Ising model on the hexagonal lattice of chains, with J₁, J₂, W and h

The infinite hexagonal lattice of chains consists of the integer points (x, y, z), with metric R² = 3x² + 3xy + 3y² + 2z². Each site has a spin σ = ±1, and H = Σ J σᵢσⱼ + Σ W σᵢσⱼσₖ − Σ h σᵢ, counting each pair once, with couplings labelled by symmetry class. W acts on every image of the equilateral triangle (0,0,0), (1,0,0), (0,1,0) (2 per site).

class | R² | example | pairs per site
1 | 2 | (0,0,0) to (0,0,1) | 1
2 | 3 | (0,0,0) to (1,0,0) | 3

Bound the ground-state energy per site, E₀, for (J₁, J₂, W, h) = (10, 2, −3, 22), (5, 3, 1, 5) and (3, −1, 1, 1).

With spatial averages M = ⟨σ⟩, C = ⟨σᵢσⱼ⟩ and T = ⟨σᵢσⱼσₖ⟩, the energy per site is E = J₁C₁ + 3J₂C₂ + 2WT − hM. An inequality that holds in every state of a small cluster can be averaged over all the cluster's symmetry images. That makes it a linear constraint on these moments in any configuration, periodic or not. Below, a, b, c, … are the values on a cluster's sites, in order, and brackets give the classes of their pairs. Each step adds a constraint that the last optimum violates, and minimizes E again. The steps were picked from a wider search, with the final certificate known.

For (10, 2, −3, 22), E = −22M + 10C₁ + 6C₂ − 6T. Term by term, E ≥ −44 at the moments (M, C₁, C₂, T) = (1, −1, −1, 1).
On the pair a (0,0,0), b (0,0,1) [in class 1], L₁ = ⟨(1−a)(1−b)⟩ = 1 − 2M + C₁ ≥ 0. It was −2 at the last optimum; now linear programming gives E ≥ −24 at (1, 1, −1, 1).
On (0,0,0), (1,0,0) [in class 2], L₂ = ⟨(1−a)(1−b)⟩ = 1 − 2M + C₂ ≥ 0. It was −2; now E ≥ −22 at (0, −1, −1, 1).
On the equilateral triangle a (0,0,0), b (1,0,0), c (0,1,0) [all pairs in class 2], ⟨(a+b+c)²⟩ = 3 + 6C₂ ≥ 1, as the sum is odd, so L₃ = 1 + 3C₂ ≥ 0. It was −2; now E ≥ −56/3 at (1/3, −1/3, −1/3, 1).
On (0,0,0), (1,0,0), (0,1,0) [all pairs in class 2; abc in T], L₄ = ⟨(1−a)(1−b)(1−c)⟩ = 1 − 3M + 3C₂ − T ≥ 0. It was −2; now E ≥ −16 at (0, −1, 0, 1).
On a (0,0,0), b (1,0,0), c (0,1,0), d (0,0,1), e (1,0,1), f (0,1,1), add these lines, whose means follow the arrows:
  ad + be + cf → 3C₁
  −(abc + def) → −2T
Over 2⁶ states the least sum is −3, so L₅ = 3 + 3C₁ − 2T ≥ 0. It was −2; now E ≥ −44/3 at (1/3, −1/3, 1/3, 1).
The certificate is E + 44/3 = 8L₁ + 2L₄ + (2/3)L₅ + (8/3)(1 − T), in which no term is negative. From above, a search of periodic cells suggests σ = −1 only where 2x − 2y + 3z ≡ 0, 2 mod 6 (6-site cell). Per cell 4 of 6 and 6 of 18 pairs are antiparallel, which matches the optimum, so E₀ = −44/3.
Relative to the ordering energy (a uniformly random configuration’s energy minus this one’s), 44/3, the gap went 200%, 64%, 50%, 27%, 9.1%, 0, and dropping one constraint reopens it to 77% (L₁), 27% (L₄) or 9.1% (L₅). For general couplings the multipliers are (h − 3J₂)/2 on L₁, J₂ on L₄, (2J₁ + 3J₂ − h)/6 on L₅ and (h − 2J₁ − 6J₂ − 6W)/3 on (1 − T). Varying h alone, the proof holds for 14 ≤ h ≤ 26. Below 14 the structure is beaten by σ = −1 only where y + z ≡ 0 mod 2 (2-site cell), with moments (0, −1, −1/3, 0). Above 26 it is beaten by σ = +1 everywhere, with moments (1, 1, 1, 1).

For (5, 3, 1, 5), E = −5M + 5C₁ + 9C₂ + 2T. With L₁ to L₅, E ≥ −10 at (0, −1, −1/3, −1).
On the sites of L₄, L₆ = ⟨(1+a)(1+b)(1+c)⟩ = 1 + 3M + 3C₂ + T ≥ 0. It was −1; now E ≥ −25/3 at (1/3, −1/3, −1/3, −1).
The certificate is E + 25/3 = 5L₁ + (4/3)L₃ + (5/3)L₆ + (1/3)(1 + T). Take σ = −1 only where x − y − z ≡ 0 mod 3 (3-site cell). Per cell 2 of 3 and 6 of 9 pairs are antiparallel, which matches the optimum, so E₀ = −25/3.
Relative to the ordering energy, 25/3, the gap went 20%, 0, and dropping one constraint reopens it to 40% (L₁) or 20% (L₆). Dropping just L₃ costs nothing. The simpler choice of σ = −1 only where y + z ≡ 0 mod 2 (2-site cell) has moments (0, −1, −1/3, 0), so the certificate's nonzero term is 1 + T = 1, and it lies (1/3)·1 = 1/3 above the lower bound.

For (3, −1, 1, 1), E = −M + 3C₁ − 3C₂ + 2T. With L₁ to L₆, E ≥ −8 at (0, −1, 1, −1).
On (0,0,0), (1,0,0), (0,1,0), add:
  −(a + b + c) → −3M
  −(ab + ac + bc) → −3C₂
  3abc → 3T
Over 2³ states the least sum is −3, so L₇ = 1 − M − C₂ + T ≥ 0. It was −1; now E ≥ −7 at (−1, −1, 1, −1).
On the sites of L₁, L₈ = ⟨(1+a)(1+b)⟩ = 1 + 2M + C₁ ≥ 0. It was −2; now E ≥ −6 at (0, −1, 1, 0).
The certificate is E + 6 = 2L₇ + (1/2)L₈ + (5/2)(1 + C₁) + (1 − C₂). Take σ = −1 only where z ≡ 0 mod 2 (2-site cell). Per cell 2 of 2 and 0 of 6 pairs are antiparallel, which matches the optimum, so E₀ = −6.
Relative to the ordering energy, 6, the gap went 33%, 17%, 0, and dropping one constraint reopens it to 33% (L₇) or 17% (L₈). For general couplings the multipliers are 2W on L₇, (2W − h)/2 on L₈, (2J₁ − 2W + h)/2 on (1 + C₁) and −3J₂ − 2W on (1 − C₂). Varying W alone, the proof holds for 1/2 ≤ W ≤ 3/2.

The searches whose results were kept took 0.8 s.